Young-diagram inequalities for an SU(4) strip with four sites and five squares per cell

For each n ∈ ℤ, the sites aₙ, bₙ, cₙ and dₙ have four states (colours), P swaps two sites, and

H = Σₙ [4 [P(aₙ, bₙ) + P(aₙ, cₙ) + P(dₙ, bₙ₊₁)] + 3 [P(bₙ, dₙ) + P(cₙ, aₙ₊₁) + P(bₙ, aₙ₊₁) + P(cₙ, dₙ)]].

Bound the ground-state energy per cell, e, in exact rationals.

Bounds and percentage ranges are rounded outwards (lower ends down, upper ends up). The gap and percentages come from the printed bounds.

Averaged over n, let x = ⟨P(aₙ, bₙ)⟩, y = ⟨P(aₙ, cₙ) + P(dₙ, bₙ₊₁)⟩/2, z = ⟨P(bₙ, dₙ) + P(cₙ, aₙ₊₁)⟩/2, u = ⟨P(bₙ, aₙ₊₁)⟩ and v = ⟨P(cₙ, dₙ)⟩, so that e = 4x + 8y + 6z + 3u + 3v. A block here is two groups of sites, with one coupling inside each and one between them. The sum P(A) of all swaps in a group equals Σ(column − row) over the boxes of its Young diagram, which has at most four rows and is written by row lengths. The swaps across are P(A; B) = P(A ∪ B) − P(A) − P(B), and α⊗β → γ gives the diagrams of A, B and A ∪ B. A block's lowest level, averaged over its images under the lattice's symmetries, is a linear inequality on the means, and a linear program combines these.

Single bonds give x ≥ −1, y ≥ −1, z ≥ −1, u ≥ −1 and v ≥ −1, so e ≥ −4 − 8 − 6 − 3 − 3 = −24. Such blocks of three or four gain nothing in x, y, z, u and v alone.

Blocks of five sites:
- P(a₁, d₁, a₂; b₁, c₁) is least for [21]⊗[11] → [2111], at −5 − 0 + 1 = −4, so x + y + 2z + u + v ≥ −4 (the last optimum had −6).
Then e = x + 3(x + y + 2z + u + v) + 5y ≥ −1 − 12 − 5 = −18. An optimal point is x = −1, y = −1, z = 0, u = −1, v = −1. Such blocks of six gain nothing in x, y, z, u and v alone.

Bring in the uncoupled p = ⟨P(bₙ, cₙ) + P(dₙ, aₙ₊₁)⟩/2 and q = ⟨P(dₙ, cₙ₊₁)⟩, which must cancel in the end:
- 2P(a₁, d₁, a₂; b₁, c₁) − P(b₁, c₁) is least for [111]⊗[2] → [2111], at 2(−5 + 3 − 1) − 1 = −7, tied with [21]⊗[11] → [2111] and [21]⊗[2] → [221], so 2x + 2y + 4z + 2u + 2v − p ≥ −7.
- P(b₁, c₁, b₂, c₂; d₁, a₂) is least for [211]⊗[2] → [2211], at −5 + 2 − 1 = −4, tied with [22]⊗[11] → [2211], [22]⊗[2] → [222] and [31]⊗[11] → [3111], so x + 2y + 2z + u + v + q ≥ −4.
- 2P(b₁, c₁; a₁) − P(b₁, c₁) is least for [11]⊗[1] → [111], at 2(−3 + 1) − (−1) = −3, tied with [2]⊗[1] → [21], so 2x + 2y − p ≥ −3.
- 2P(d₁, c₂; a₂) − P(d₁, c₂) is least for [11]⊗[1] → [111], at 2(−3 + 1) − (−1) = −3, tied with [2]⊗[1] → [21], so 2y + 2p − q ≥ −3.
Then e = (11/10)(2x + 2y + 4z + 2u + 2v − p) + (4/5)(x + 2y + 2z + u + v + q) + (1/2)(2x + 2y − p) + (8/5)y + (4/5)(2y + 2p − q) ≥ −77/10 − 16/5 − 3/2 − 8/5 − 12/5 = −82/5 = −16.4. An optimal point is x = −3/5, y = −1, z = −3/5, u = 1/5, v = −1, p = −1/5, q = 3/5.

All two-group blocks of up to six among seven consecutive sites (ordered a₁, b₁, c₁, d₁, a₂, …), with 15 unknowns, stay at −82/5. The uncoupled p and q were picked with hindsight, by trying subsets of the means in this program's certificate.

From above, take products of antisymmetrized blocks. A swap is −1 inside one, and between blocks its mean is the chance of equal colours. Periods of 1, 2 and 3 cells were searched.
- Single sites, repeated every cell: give colour 1 to a₁, d₁ and colour 2 to b₁, c₁. Then x = 0, y = 0, z = 0, u = 0 and v = 0, so e ≤ 0.
- Pairs, repeated every cell: antisymmetrize a₁b₁ in colours {1, 2} and c₁d₁ in colours {3, 4}. Then x = −1, y = 0, z = 0, u = 1/2 and v = −1, so e ≤ −11/2 = −5.5.
- Up to four sites, repeated every cell: antisymmetrize a₁b₁c₁d₁ in a singlet. Then x = −1, y = (−1 + 1/4)/2 = −3/8, z = (−1 + 1/4)/2 = −3/8, u = 1/4 and v = −1, so e ≤ −23/2 = −11.5.

Numerically, weighted clusters of 8 sites certify e ≥ −14.501 (0.4 s for the best cluster tried), and a matrix-product state of bond dimension 32 certifies e ≤ −13.372 (9 s). The gap between the rational bounds −82/5 and −23/2 is 4.90, about 25% of the best upper bound's depth below the infinite-temperature energy of 6. By the numerical bounds, the rational lower bound's own error is 38 to 62% of that gap.

The matrix-product state has x = −0.768, y = −0.624, z = −0.445, u = −0.066, v = −0.813, p = −0.130 and q = 0.203 (uncertified). Its excess over −82/5, which includes its own error, is the sum of each inequality's slack times its multiplier:

inequality | slack | multiplier | product
2x + 2y + 4z + 2u + 2v − p ≥ −7 | 0.808 | 11/10 | 0.889
x + 2y + 2z + u + v + q ≥ −4 | 0.418 | 4/5 | 0.334
2x + 2y − p ≥ −3 | 0.346 | 1/2 | 0.173
y ≥ −1 | 0.376 | 8/5 | 0.602
2y + 2p − q ≥ −3 | 1.289 | 4/5 | 1.031

These products, from the rounded means, add up to 3.029.

With coupling J on the z, u and v bonds, e = 4x + 8y + 2Jz + Ju + Jv. Leaving out the uncoupled pairs, the inequalities above give:

J | optimal x, y, z, u, v | e ≥
0 to 4 | −1, −1, 0, −1, −1 | −12 − 2J
4 to 16 | 1, −1, −1, −1, −1 | −4 − 4J